Deep tunnelling of CD₃ in 3-acetylfuran

The CD₃ group of 3-acetylfuran (SMILES CC(=O)c1ccoc1), with the dihedral O–C–C–C(also bonded to H and O) near 0°, turns about its C–C bond. In cm⁻¹, on 2π-periodic functions,

H = −2.7 d²/dφ² + V, V = 428(1 − cos 3φ)/2 − 3(1 − cos 6φ)/2.

V was fitted to MP2/def2-TZVP energies along a relaxed scan, and F = 2.7 comes from the reduced moment of inertia; the rounded numbers define H.

The ground state, of energy E₀, has period 2π/3. The lowest level whose state gains a phase exp(2πi/3) over that angle lies higher by δ. Bound δ without subtracting two energies. All claims are about this model, not about experiment.

Bounds on E₀, δ and the integrals M and R are rounded outwards (lower ones down, upper ones up), but the tabulated q± and ψ± to the nearest. Ratios, percentages and bounds on δ come from the printed numbers.

Put θ = 3φ, let ψ be the ground state, and write M = ∫ψ² dθ and R = ∫ψ⁻² dθ over one period. Write the other state as fψ, with f(θ + 2π) = exp(2πi/3)f(θ). Then δ = min 24.3∫ψ²|f′|²/∫ψ²|f|². Over any period f changes by √3|f|, so by Cauchy–Schwarz 3|f|² ≤ R∫ψ²|f′|², and δ ≥ 72.9/(MR). Since 4·3 < 428, V rises all the way from θ = 0 to π, and ψ falls. Now try f = 1 + (exp(2πi/3) − 1)t, with t(θ) = R⁻¹∫₀^θ ψ⁻². It has |f|² = 1 − 3t(1 − t), and ψ²t ≤ θ/R up to π, so ∫ψ²|f|² ≥ M − 3π²/R and δ ≤ 72.9/(MR − 3π²).

A rough E₀ is enough. With c = cos θ, exp(1.94c) has local energy 119.5445 − 166.858c + 94.45548c² ≥ 45.8, which is Barta's lower bound. The state cos^8(θ/2) has ⟨c⟩ = 8/9 and energy 24.3·8²/60 + 428/18 − 3·17/(9·10) ≈ 25.92 + 23.78 − 0.57. So 45.8 ≤ E₀ ≤ 49.2.

Start at the barrier top with ψ = 1, ψ′ = 0, and follow ψ″ = qψ, q = (V − E₀)/24.3, into the well. By Sturm's comparison a larger q makes ψ larger. On 4 steps of 45°, use q₊ = (max V − 45.8)/24.3 or q₋ = (min V − 49.2)/24.3, with values of ψ± at each step's end:

θ | V | q₋ | q₊ | ψ₋ | ψ₊
180° to 135° | 428.0 to 363.8 | 12.95 | 15.73 | 8.47 | 11.3
135° to 90° | 363.8 to 211.0 | 6.658 | 13.09 | 76.4 | 202
90° to 45° | 211.0 to 61.2 | 0.4930 | 6.798 | 252 | 1870
45° to 0° | 61.2 to 0.0 | −2.025 | 0.6329 | held | 6340

The first entries are cosh(3.598π/4) and cosh(3.966π/4). ψ₋ is held constant from the step on which it would turn down, since the true ψ keeps rising. Integrating exactly, M ≤ 2∫ψ₊² ≤ 2.88×10⁷ and R ≤ 2∫ψ₋⁻² ≤ 0.557, which already proves δ ≥ 4.54×10⁻⁶ cm⁻¹. The table refines the steps, and its starred rows use 48.824 ≤ E₀ ≤ 48.825, from 11 plane waves and a Schur complement.

steps | M | R | δ | upper/lower | time
4 | [146000, 2.88×10⁷] | [0.504, 0.557] | [4.54×10⁻⁶, 0.000992] | 220 | 1 ms
20 | [1660000, 5210000] | [0.5056, 0.5114] | [2.73×10⁻⁵, 8.69×10⁻⁵] | 3.2 | 2 ms
100 | [2500000, 3530000] | [0.5064, 0.5094] | [4.05×10⁻⁵, 5.76×10⁻⁵] | 1.42 | 7 ms
500 | [2710000, 3270000] | [0.5066, 0.5091] | [4.37×10⁻⁵, 5.32×10⁻⁵] | 1.22 | 30 ms
2500 | [2760000, 3210000] | [0.5066, 0.5091] | [4.46×10⁻⁵, 5.22×10⁻⁵] | 1.17 | 200 ms
2500* | [2805000, 2829000] | [0.508730, 0.508756] | [5.065×10⁻⁵, 5.109×10⁻⁵] | 1.0087 | 200 ms
20000* | [2815400, 2818400] | [0.5087409, 0.5087447] | [5.0842×10⁻⁵, 5.0898×10⁻⁵] | 1.0011 | 1.4 s

At 2500 steps the rough E₀ accounts for 94% of ln(upper/lower). In the end E₀ is known to 0.001 cm⁻¹ and δ to 5.6×10⁻⁸, or 0.11% of itself; subtraction would need both levels to 10 digits (uncertified, it gives 5.0870×10⁻⁵). Half a tunnelling period of the CD₃ group in 3-acetylfuran is about 3.3×10⁻⁷ s. Mathieu's deep-well formula 145.8·√(2/π)·s^(3/4)·exp(−4√s), with s = 428/24.3 ≈ 17.6132 and the term −3(1 − cos 6φ)/2 ignored, gives 5.12×10⁻⁵, or 1.01 times the lower bound.

Gaps and ratios use the printed bounds unless stated. Intermediate decimals and uncertified values are each rounded from full precision. The final bounds are the row with 20000 steps, and the worked staircase is the first row.